Weighted clusters for the spin-1/2 Heisenberg model on the bond-decorated fluorite net, J = (1, 1)

Spins 1/2 sit on the infinite fluorite net with an extra site on every bond. Its 3D cell has eleven sites (A, B1, B2, C1 to C8), and C7(0,0,−1) is C7 shifted by (0,0,−1) cells. Each cell's 16 bonds form two symmetry classes:
class 1, J₁ = 1: A–C1, A–C2, A–C3, A–C4, A–C5, A–C6, A–C7(0,0,−1), A–C8 (making eight-arm stars)
class 2, J₂ = 1: B1–C2, B1–C4(0,−1,0), B1–C7, B1–C8(−1,0,0), B2–C1(0,0,−1), B2–C3, B2–C5(1,0,0), B2–C6(0,1,0) (making four-arm stars)
H = Σ J Sᵢ·Sⱼ counts each bond once, with ħ = 1. Bound the ground-state energy per site, e.

Bounds are rounded outwards (lower ones down, upper ones up). Unless stated otherwise, gaps and percentages come from the printed numbers.

Let c₁, c₂ be the means of ⟨S·S⟩ over each class. Then e = (8/11)c₁ + (8/11)c₂. Adding angular momenta shows 4c₂ ≥ −3/2 on a four-arm star (B1, C2, C7, C4(0,−1,0), C8(−1,0,0)) and 8c₁ ≥ −5/2 on an eight-arm star. Multiplying by 2/11 and 1/11 and summing gives e ≥ −0.5000.

Any state bounds e from above. These repeat a unit along the given cell vectors, perhaps with commuting or disjoint gates on top, so that interval arithmetic can evaluate them on the infinite lattice.
optimized unit | repeated by | e ≤
eleven unentangled spins | (1,0,0) (0,1,0) (0,0,1) | −0.3636
eleven spins with 16 commuting gates exp(−iθSᶻSᶻ), one a bond, in local axes | (1,0,0) (0,1,0) (0,0,1) | −0.4746
one 11-site cluster | (1,0,0) (0,1,0) (0,0,1) | −0.4504
one 12-site and one 10-site cluster joined by four 4-site gates | (1,0,0) (0,1,2) (0,1,0) | −0.4736

For Anderson's cluster bound, spread one cell's total couplings, 8 for c₁ and 8 for c₂, over the matching terms in a cluster, to make an operator W. Averaged over its symmetry copies, ⟨W⟩ = 11e in the ground state, so e ≥ λ/11 for its lowest eigenvalue λ. The weights can be tuned, and other terms added with weights that cancel over equivalent places, since neither changes that average. These are six of 41 clusters tried with tuned weights, each the best trade-off of bound and simplicity in its size range, except V, picked as a weaker contrast:
I, B1 with one of its four neighbours and three further sites: B1, C2, A, C3, B2
II, B1 with its four neighbours and three further sites: B1, C2, A, C3, B2, C7, C4(0,−1,0), C8(−1,0,0)
III, C1 with its two neighbours and eight further sites: C1, A, B2(0,0,1), C7(0,0,−1), B1(0,0,−1), C2, C4, C8, C3(0,0,1), C5(1,0,1), C6(0,1,1)
IV, C1 with its two neighbours and ten further sites: C1, A, B2(0,0,1), C7(0,0,−1), C2, C4, C8, C3, C5, C6, C3(0,0,1), C5(1,0,1), C6(0,1,1)
V, B1 with its four neighbours and eight further sites: B1, C2, C7, C4(0,−1,0), C8(−1,0,0), A, A(−1,0,0), A(0,−1,0), A(0,0,1), C3, C1(0,0,1), C5(−1,0,0), C6(0,−1,0)
VI, C1 with its two neighbours and eleven further sites: C1, A, B2(0,0,1), C7(0,0,−1), B1(0,0,−1), C2, C4, C8, C3, C5, C6, C3(0,0,1), C5(1,0,1), C6(0,1,1)

The table has certified lower bounds on e, with the number of free weights in brackets. The gap is from a row's best bound to the best trial state's energy, relative to that energy's magnitude, 0.4746.
cluster | sites | bonds by class | equal weights | tuned weights | added pair terms | added four-site terms | gap | seconds
I | 5 | 2+2 | −0.7011 | none free | none free | none free | 48% | <0.1
II | 8 | 2+5 | −0.6386 | −0.6134 (3) | −0.6008 (6) | −0.5999 (14) | 26% | 0.2
III | 11 | 5+5 | −0.5543 | −0.5210 (4) | −0.5141 (8) | −0.5140 (18) | 8.3% | 0.6
IV | 13 | 8+4 | −0.4975 | −0.4965 (4) | −0.4864 (11) | −0.4861 (77)* | 2.4% | 44
V | 13 | 8+4 | −0.6046 | −0.5923 (1) | none free | none free | 25% | 0.6
VI | 14 | 8+5 | −0.5348 | −0.4963 (5) | −0.4862 (16) | not run | 2.4% | 4
A * marks a search that stopped early. On IV, tuned weights close 4.4% of the gap from −0.4975, added pair terms 44% and added four-site terms 1.3%. The 11 sites of III beat the 13 of V by 0.0783.

Number the sites of IV from 1 to 13. Each row's terms share its weight evenly.
for | terms | equal weight | mean in a ground state of that W | tuned weight
c₁ | 1–2 | 1 | −0.275 | 1.4
c₁ | 2–4 | 1 | −0.315 | 1
c₁ | 2–5, 2–6, 2–7 | 3 | −0.315 | 2.8
c₁ | 2–8, 2–9, 2–10 | 3 | −0.315 | 2.8
c₂ | 1–3 | 2 | −0.352 | 2.2
c₂ | 3–11, 3–12, 3–13 | 6 | −0.381 | 5.8
Equal weights let c₁ be −0.315 on 2–4 but −0.275 on the equivalent 1–2. Tuning gives these two terms the weights 1.0 and 1.4, and both means become −0.309 in a mixture of the tuned W's lowest states. For total Sᶻ = 5/2, 7/2, 9/2, 11/2, 13/2, W's lowest levels are −5.4616, −5.4616, −5.4616, −1.1226, 4.0000, and no other sector goes below the least of them. With these rounded weights, interval Cholesky factorization proves W ≥ −5.4617, so e ≥ −0.4966. The table's −0.4965 comes from a separate certificate, with the weights tuned to seven decimals.

That optimum still tells apart operators that the lattice makes equivalent. Added terms equalize the sets (a), (b) and (c) in turn, each the best of up to four tried, using six of the seven further free weights.
set | added terms | mean just before its turn | weight
(a) | S·S on 1–8, 1–9, 1–10 | 0.226 | −1.75
(a) | S·S on 4–5, 4–6, 4–7 | 0.250 | 0.43
(a) | S·S on 5–6, 5–7, 6–7 | 0.250 | 0.66
(a) | S·S on 8–9, 8–10, 9–10 | 0.250 | 0.66
(b) | S·S on 1–11, 1–12, 1–13 | 0.243 | −2.76
(b) | S·S on 11–12, 11–13, 12–13 | 0.250 | 2.76
(c) | S·S on 1–5, 1–6, 1–7 | 0.221 | −1.75
(c) | S·S on 4–8, 4–9, 4–10 | 0.234 | 0.43
(c) | S·S on 5–9, 5–10, 6–8, 6–9, 7–8, 7–10 | 0.236 | 1.32
The six earlier weights are now 1.49, 0.97, 2.77, 2.77, 2.63, 5.37. With this rounding, W ≥ −5.3715, so e ≥ −0.4884, a gain of 0.0082. With unrounded weights, the three steps bring 76.9%, 16.6% and 6.5% of the gain. The table's −0.4864 comes from a separate certificate, with all eleven free weights tuned to seven decimals.

The best lower bound is the table's entry for IV with added four-site terms, whose certificate isn't printed. So −0.4861 ≤ e ≤ −0.4746, which is 0.1110 to 0.1225 below the unentangled state's −0.3636. Quantum Monte Carlo on 704 sites at temperature 1/40 gives an uncertified −0.4818 ± 0.0001, 37% of the way from the lower bound to the upper.
uncertified mean | optimum of cluster IV | best trial state | difference × coefficient in e
c₁ | −0.2989 | −0.2927 | 0.0045
c₂ | −0.3694 | −0.3599 | 0.0069
The last column adds up to 0.0114, which differs from cluster IV's gap of 0.0115 owing to rounding.

Retuning cluster IV, without added terms, at other values of J₂ gives these bounds, beside its uncertified means:
J₂ | e ≥ | c₁ | c₂
0.25 | −0.2932 | −0.31 | −0.37
0.5 | −0.3609 | −0.31 | −0.37
0.75 | −0.4287 | −0.31 | −0.37
1.25 | −0.5644 | −0.31 | −0.37
1.5 | −0.6323 | −0.31 | −0.37
2 | −0.7681 | −0.31 | −0.37
Used as a trial state at another J₂, the original ground state has energy e + ((8/11)c₂)(J₂ − 1), which can't be below that row's bound. Since e ≤ −0.4746, J₂ = 2 gives c₂ ≥ (−0.7681 + 0.4746)/(8/11) ≥ −0.404 and J₂ = 0.25 gives c₂ ≤ (−0.2932 + 0.4746)/(−6/11) ≤ −0.332.